Spectral gap of wires joined as a cube

The wires are AB, AD, AE, CD, CG, DF, EF, EH, FG, GH of length 1; BC, BH of length 4. The Hamiltonian is −d²/dx², with ψ continuous and outgoing slopes that add up to zero at each vertex, so λ₁ = 0. Bound the gap λ₂. How far does it fall when a wire is cut at its midpoint?

Bounds are rounded outwards (lower ones down, upper ones up). Percentages and ratios come from the printed bounds.

No single cut disconnects the graph, so rearrangement compares it with a ring of the same length 18: λ₂ ≥ π²/81 ≥ 0.121.

From above, take ψ linear on each wire, with A = 2, B = 12, C = −4, D = −4, E = −4, F = −7, G = −7, H = −4.

wire | ℓ | ∫ψ′² | ∫ψ | ∫ψ²
AB | 1 | 100 | 7 | 172/3
AD | 1 | 36 | −1 | 4
AE | 1 | 36 | −1 | 4
BC | 4 | 64 | 16 | 448/3
BH | 4 | 64 | 16 | 448/3
CD | 1 | 0 | −4 | 16
CG | 1 | 9 | −11/2 | 31
DF | 1 | 9 | −11/2 | 31
EF | 1 | 9 | −11/2 | 31
EH | 1 | 0 | −4 | 16
FG | 1 | 0 | −7 | 49
GH | 1 | 9 | −11/2 | 31
all | 18 | 336 | 0 | 569

Its mean is zero, so λ₂ ≤ 336/569 = 336/569 ≤ 0.5906.

On all such functions, ∫ψ′² − 0.57∫ψ² has the diagonal (2.43, −0.21, 1.11, 2.43, 2.43, 2.43, 2.43, 1.11) and the off-diagonals −1.095 for ℓ = 1 and −0.63 for ℓ = 4. Of its pivots 2.43, −0.703, 1.67, 2.03, 2.17, 1.30, 0.514, 0.439, one is negative, so these functions' gap exceeds 0.57. The rest of a general ψ vanishes at the vertices, adds its energy without a cross term, and costs at least π²/16. By Cauchy–Schwarz, 1/λ₂ ≤ 1/0.57 + 16/π², so λ₂ ≥ 0.2962. Dividing the wires into equal elements, the same two arguments give:

length | nodes | lower | upper | width/upper | time
1 | 14 | 0.435 | 0.456 | 4.6% | 1 ms
1/2 | 32 | 0.4385 | 0.4435 | 1.1% | 3 ms
1/4 | 68 | 0.4391 | 0.4405 | 0.32% | 6 ms
1/8 | 140 | 0.43935 | 0.43967 | 0.073% | 20 ms

On a wire of length ℓ, a solution of energy k² is fixed by its end values, which allows an exact count. The number of levels below k² is Σ⌊kℓ/π⌋ plus the number of negative Gaussian pivots of the vertex matrix with diagonal Σ cot kℓ and off-diagonals −1/sin kℓ.

Here every kℓ is below π, so only the pivots count.

k | pivots, A to H | count
0.66288 | 3.84, −3.16, 2.12, 2.67, 3.17, 1.83, 0.049, 6.3×10⁻⁵ | 1
0.66289 | 3.84, −3.16, 2.12, 2.67, 3.17, 1.83, 0.049, −0.00040 | 2

The count alone gives 0.439409 ≤ λ₂ ≤ 0.439424, and its lower bound is 3.6 times the first one.

A cut only removes a constraint, so it cannot raise λ₂. The same count is repeated for each wire.

cut | trial ψ at its vertices | new λ₂ ≥ | new λ₂ ≤ | change of midpoint
BC | 12, −4 | 0.22884 | 0.22885 | −48%
BH | 12, −4 | 0.22884 | 0.22885 | −48%
AB | 2, 12 | 0.18926 | 0.18927 | −57%
AD | 2, −4 | 0.33359 | 0.33360 | −24%
AE | 2, −4 | 0.33359 | 0.33360 | −24%
CG | −4, −7 | 0.29132 | 0.29133 | −34%
DF | −4, −7 | 0.39313 | 0.39314 | −11%
EF | −4, −7 | 0.39313 | 0.39314 | −11%
GH | −7, −4 | 0.29132 | 0.29133 | −34%
CD | −4, −4 | 0.35492 | 0.35493 | −19%
EH | −4, −4 | 0.35492 | 0.35493 | −19%
FG | −7, −7 | 0.43720 | 0.43721 | −0.50%

Among these, the largest fall is 57%, for AB.